Moment hierarchy for the spin-1/2 XXZ model on the breathing kagome lattice, J = (1, 0.6), Δ = 2

Spins 1/2 with Pauli matrices X, Y, Z sit on the infinite breathing kagome lattice. Its 2D cell has three sites (A1 to A3), and A2(1,−1) is A2 shifted by (1,−1) cells. Each cell's six bonds form two symmetry classes:
class 1, J₁ = 1: A1–A2, A1–A3, A2–A3 (making triangles)
class 2, J₂ = 0.6: A1–A2(1,−1), A1–A3(0,−1), A2–A3(−1,0) (making triangles)
H = Σ J (XᵢXⱼ + YᵢYⱼ + Δ ZᵢZⱼ) counts each bond once, with Δ = 2. Bound the ground-state energy per site, e.

Bounds and proved ranges are rounded outwards (lower ends down, upper ends up). Gaps and percentages come from the printed numbers.

Let t₁, t₂ be the means of ⟨XX + YY⟩ over each class and z₁, z₂ those of ⟨ZZ⟩ over each class. Then e = t₁ + 0.6 t₂ + 2z₁ + 1.2 z₂. Averaged over spin rotations about z, a bond has ⟨XX⟩ = ⟨YY⟩ = t/2. One bond splits into blocks with ZZ = −1 and 1, with levels −4, 0, 2 in class 1; −2.4, 0, 1.2 in class 2. Term by term, e ≥ −4 − 2.4 = −6.4000.

Any state bounds e from above. These repeat a unit along the given cell vectors, perhaps with commuting or disjoint gates on top, so that interval arithmetic can evaluate them on the infinite lattice.
optimized unit | repeated by | e ≤
three unentangled spins | (1,0) (0,1) | −1.2444
three spins with 6 commuting gates exp(−iθSᶻSᶻ), one a bond, in local axes | (1,0) (0,1) | −1.6774
one 15-site cluster | (2,−3) (1,1) | −1.8237
one 15-site cluster joined by three 4-site and one 3-site gate | (2,−3) (1,1) | −1.8347

The matrix ⟨P†Q⟩ over any list of operators is positive semidefinite in every state. A ground state averaged over symmetries keeps its energy, so entries can be equated under translations and 6 point operations, and many vanish or coincide by spin symmetries and time reversal. Optimizing over the remaining entries, or moments, is a semidefinite program, whose dual certificate is verified in interval arithmetic. The list is centred on A1, with 1 included, and reach is the sum of an operator's sites' distances from the centre, in bonds. For example, with A1, A2, A3(0,−1), A3 as sites 0 to 3, the matrix's real part includes
P \ Q | X₀ | X₁ | X₂ | iZ₀Y₂ | iZ₀Y₃
X₀ | 1 | (1/2)t₁ | (1/2)t₂ | (1/2)t₂ | (1/2)t₁
X₁ | (1/2)t₁ | 1 | ⟨X₁X₂⟩ | 0 | 0
X₂ | (1/2)t₂ | ⟨X₁X₂⟩ | 1 | −z₂ | 0
iZ₀Y₂ | (1/2)t₂ | 0 | −z₂ | 1 | ⟨Y₂Y₃⟩
iZ₀Y₃ | (1/2)t₁ | 0 | 0 | ⟨Y₂Y₃⟩ | 1

rung | operators added (how many) | moments | e ≥ | relative gap to −1.8347 | uncertified t₁, t₂, z₁, z₂ | seconds
1 | X, Y, Z to reach 1 (15); H's own bond strings to reach 1 (12) | 8 | −2.4444 | 33% | −0.81, −0.52, −0.45, −0.34 | <0.1
2 | X, Y, Z to reach 3 (81); H's own bond strings to reach 5 (102) | 361 | −2.1334 | 16% | −0.67, −0.67, −0.33, −0.33 | 0.2
3 | other Pauli strings on bonds to reach 4 (108) | 525 | −2.1334 | 16% | −0.67, −0.67, −0.33, −0.33 | 0.3
4 | products of spins two steps apart to reach 2 (108) | 1164 | −2.1107 | 15% | −0.66, −0.66, −0.33, −0.33 | 1
5 | three-spin products to reach 2 (162) | 1367 | −2.0481 | 12% | −0.64, −0.61, −0.33, −0.32 | 2
6 | H's own bond strings to reach 8 (228); other Pauli strings on bonds to reach 6 (264); products of spins two steps apart to reach 3 (180); three-spin products to reach 4 (594) | 6513 | −2.0111 | 9.6% | −0.63, −0.58, −0.33, −0.31 | 67
Three-spin products live on connected triples.

Starting from rung 5's −2.0481, each group of operators is either dropped or extended by one shell, and the extensions' gains were used to choose rung 6:
operators | e ≥ if dropped | next reach (how many) | moments | e ≥ if extended
X, Y, Z | −2.0547 | 4 (135) | 1883 | −2.0480
H's own bond strings | −2.0499 | 6 (132) | 1565 | −2.0422
other Pauli strings on bonds | −2.0568 | 5 (204) | 1815 | −2.0386
products of spins two steps apart | −2.0525 | 3 (180) | 1883 | −2.0360
three-spin products | −2.1107 | 3 (378) | 1587 | −2.0347
Dropping three-spin products costs most, 0.0626 or 29% of that rung's gap. Of the extensions that were run, that of three-spin products gains most, 0.0134 or 6.3% of that rung's gap.

Rung 6 raises the −6.4000 found by hand to −2.0111, with a separate certificate that isn't printed. So −2.0111 ≤ e ≤ −1.8347, which is 0.5903 to 0.7667 below the unentangled state's −1.2444. Diagonalizing 12 sites with periods (2,−2) (1,1) gives an uncertified −1.9605. Minimizing and maximizing a mean under rung 5 and e ≤ −1.8347 bounds it too.
symmetry-averaged mean | rung 6, uncertified | best trial state | proved range
t₁ | −0.631 | −0.601 | −0.667 to −0.397
t₂ | −0.580 | −0.454 | −0.667 to −0.227
z₁ | −0.328 | −0.322 | not run
z₂ | −0.313 | −0.264 | −0.334 to −0.146
XX on A1–A2(1,0) (2 steps) | 0.035 | not run | −0.248 to 0.405
XX on A1–A1(0,1) (2 steps) | 0.031 | not run | −0.258 to 0.405
XX on A1–A1(1,0) (3 steps) | 0.0004 | not run | −0.610 to 0.562
XX on A1–A2(−1,0) (3 steps) | −0.010 | not run | not run
XX on A1–A1(1,1) (4 steps) | −0.019 | not run | not run

At other values of Δ, rung 5 and a state with commuting gates, its repeating unit and angles chosen afresh for each row, give these bounds, beside the rung's uncertified means:
Δ | e ≥ | e ≤ | relative gap | t₁ | t₂ | z₁ | z₂ | XX on A1–A2(1,0)
0.5 | −1.2788 | −1.0505 | 22% | −0.65 | −0.63 | −0.32 | −0.30 | 0.05
1 | −1.5320 | −1.2376 | 24% | −0.65 | −0.62 | −0.32 | −0.31 | 0.05
1.5 | −1.7888 | −1.4543 | 23% | −0.64 | −0.62 | −0.33 | −0.32 | 0.05
2.5 | −2.3091 | −1.9059 | 21% | −0.64 | −0.61 | −0.33 | −0.32 | 0.04
3 | −2.5712 | −2.1388 | 20% | −0.63 | −0.60 | −0.33 | −0.32 | 0.04
4 | −3.0976 | −2.6157 | 18% | −0.63 | −0.60 | −0.33 | −0.33 | 0.04